The dipole moment μ_y of 1,2,4-triazine from density matrices under an energy cap

1,2,4-Triazine, C₃H₃N₃, is the planar ring N–N–CH–N–CH–CH, numbered 1 to 6 in that order. The ring atoms lie on a circle in the yz plane, with z pointing from its centre to N1 and numbers increasing from +z towards +y, and outside bonds are radial. It has N1–N2 = 1.33, N2–C3 = 1.33, C3–N4 = 1.33, N4–C5 = 1.32, C5–C6 = 1.41, C6–N1 = 1.33 and C–H = 1.09 Å. Ĥ is the Coulomb Hamiltonian of 6 π electrons (36 more are frozen) in 6 orbitals: π₁² π₂² π₃² of Hartree–Fock (RHF) in cc-pVDZ, and the 3 virtual π combinations closest to the STO-3G space. Its rounded integrals define a finite-basis problem, not the continuum one. Energies are in mEh, with totals counted from E(RHF) = −278.658 Eh. The Fock levels are π₁ −606 (21% on N2), π₂ −452 (38% on N4), π₃ −399 (33% on C6), π₄ 153 (30% on N1), π₅ 187 (37% on C3) and π₆ 401 (20% on C5). Percentages are uncertified weights of orbitals on atoms and, below, of vectors in excitations i → a of the RHF determinant (only the largest are listed).

ψ is the lowest of 175 ¹A′ states (in Cs), and A is the dipole moment μ_y, Σqy over all charges q, about the centre of nuclear charge (in D). Operators are projected on these states. Enclose ⟨A⟩ in ψ by semidefinite programs over the 372 elements of the one- and two-electron density matrices, given the electron number N, the spin S and an upper bound U on the energy. Bounds are rounded outwards. Widths are taken from the printed bounds; other table entries, intermediate steps and diagnostics use unrounded values.

The one-electron matrix of A has the rounded eigenvalues −5.7, −5.54, −0.21, −0.02, 5.4, 5.53, and the frozen electrons add −0.82. Filling the unrounded ones from either end with 3 pairs gives A₋ = −23.8 ≤ A ≤ A₊ = 21.1. Shell by shell, RHF gives −0.8227 (frozen electrons) − 2×0.8860 (π₁) − 2×0.0876 (π₂) + 2×0.2613 (π₃) ≈ −2.247. Every state has ⟨O†O⟩ ≥ 0 for O ~ aa (D), a†a† (Q) and a†a (G), and ⟨O†O + OO†⟩ ≥ 0 for aaa (T1) and a†aa (T2). For O ~ a†a that keep its spin and spatial symmetry, the eigenstate ψ also obeys 15 Brillouin equations ⟨[Ĥ, O]⟩ = 0 (B) and, being the lowest, stability, ⟨[O†, [Ĥ, O]]⟩ ≥ 0 (St). So ⟨A⟩ lies between the extremes of A over all density matrices that pass these tests and have ⟨Ĥ⟩ ≤ U; no gap is needed. With U = −81.79, from full CI, verified dual solutions give these intervals, whose widths are in units of 0.115, the distance from RHF's −2.247 to the uncertified true −2.132:
conditions | largest block | seconds | energy ≥ | ⟨A⟩ | width
D and occupations ≤ 2 | 21 | 0.13 | −1183 | [−21.6, 17.1] | 340
DQ | 21 | 0.17 | −390 | [−7.4, 3.5] | 95
DQG | 36 | 0.34 | −95 | [−3.9, −0.3] | 31
DQG + B | 36 | 0.31 | −95 | [−2.9, −1.4] | 13
DQG + T1 + T2 | 216 | 5.5 | −82.27 | [−2.47, −1.79] | 5.9
DQG + T1 + T2 + B | 216 | 5.8 | −82.27 | [−2.25, −2.02] | 2.0

B removes 58% of the DQG width. It cannot raise the energy bound, since the relaxed set is closed under orbital rotations. T1 and T2 take the distance from that bound to U from 13.21 to 0.48, for which a square-root law predicts a width of 3.6×√(0.48/13.21) ≈ 0.69; it is 0.68. Keeping occupations between 0 and 2, DQG + B gives [−3.2, −1.1] without D, [−3.2, −1.2] without Q and [−6.2, 2.8] without G.

On states of this N and S, with the squares O†O sorted by O's spin, the DQG certificates read, with rounded multipliers, A + 3.9 ⪰ 0.0682(U − Ĥ) + squares, whose mean in ψ includes 46% from singlet G, 27% from triplet G and 12% from singlet D; and −0.3 − A ⪰ 0.0672(U − Ĥ) + squares, whose mean in ψ includes 44% from singlet G, 27% from triplet G and 14% from singlet D. DQG's extreme one-electron density matrices (uncertified) differ most in:
element | of A | at the minimum | in ψ | at the maximum
π₃–π₄ | 2.84 | −0.123 | −0.001 | 0.147
π₃–π₅ | 1.87 | −0.095 | −0.020 | 0.071
π₂–π₅ | 2.43 | −0.080 | 0.013 | 0.074
π₂–π₄ | 1.77 | −0.056 | 0.022 | 0.081
The minimum has |⟨[Ĥ, O]⟩| = 150 for the rotation of π₃ into π₄, and a violated doublet T2 condition, led by a†(π₅) a(π₆) a(π₂). The maximum has |⟨[Ĥ, O]⟩| = 150 for the rotation of π₃ into π₄, and a violated doublet T2 condition, led by a†(π₅) a(π₆) a(π₂).

Looser caps give these intervals, beside the extremes over genuine states under the same cap:
cap U | all ¹A′ states (uncertified) | DQG | DQG + B | DQG + B + St
none | – | [−23.8, 21.1] | [−22.2, 19.8] | [−12.9, 9.5]
0 (RHF) | [−6.7, 2.3] | [−7.0, 2.7] | [−4.5, 0.2] | [−4.5, 0.2]
−76.1 (CISD) | [−3.3, −1.0] | [−4.3, 0.1] | [−3.1, −1.2] | [−3.1, −1.2]
−81.79 (full CI) | [−2.174, −2.090] | [−3.9, −0.3] | [−2.9, −1.4] | [−2.9, −1.4]

Under the RHF and CISD caps, DQG + B gives a narrower interval than perfect knowledge of which density matrices belong to states would. With no cap, B and St leave 50% of DQG's interval, and B alone 94%. ⟨A⟩ is negative, as DQG is the first to prove.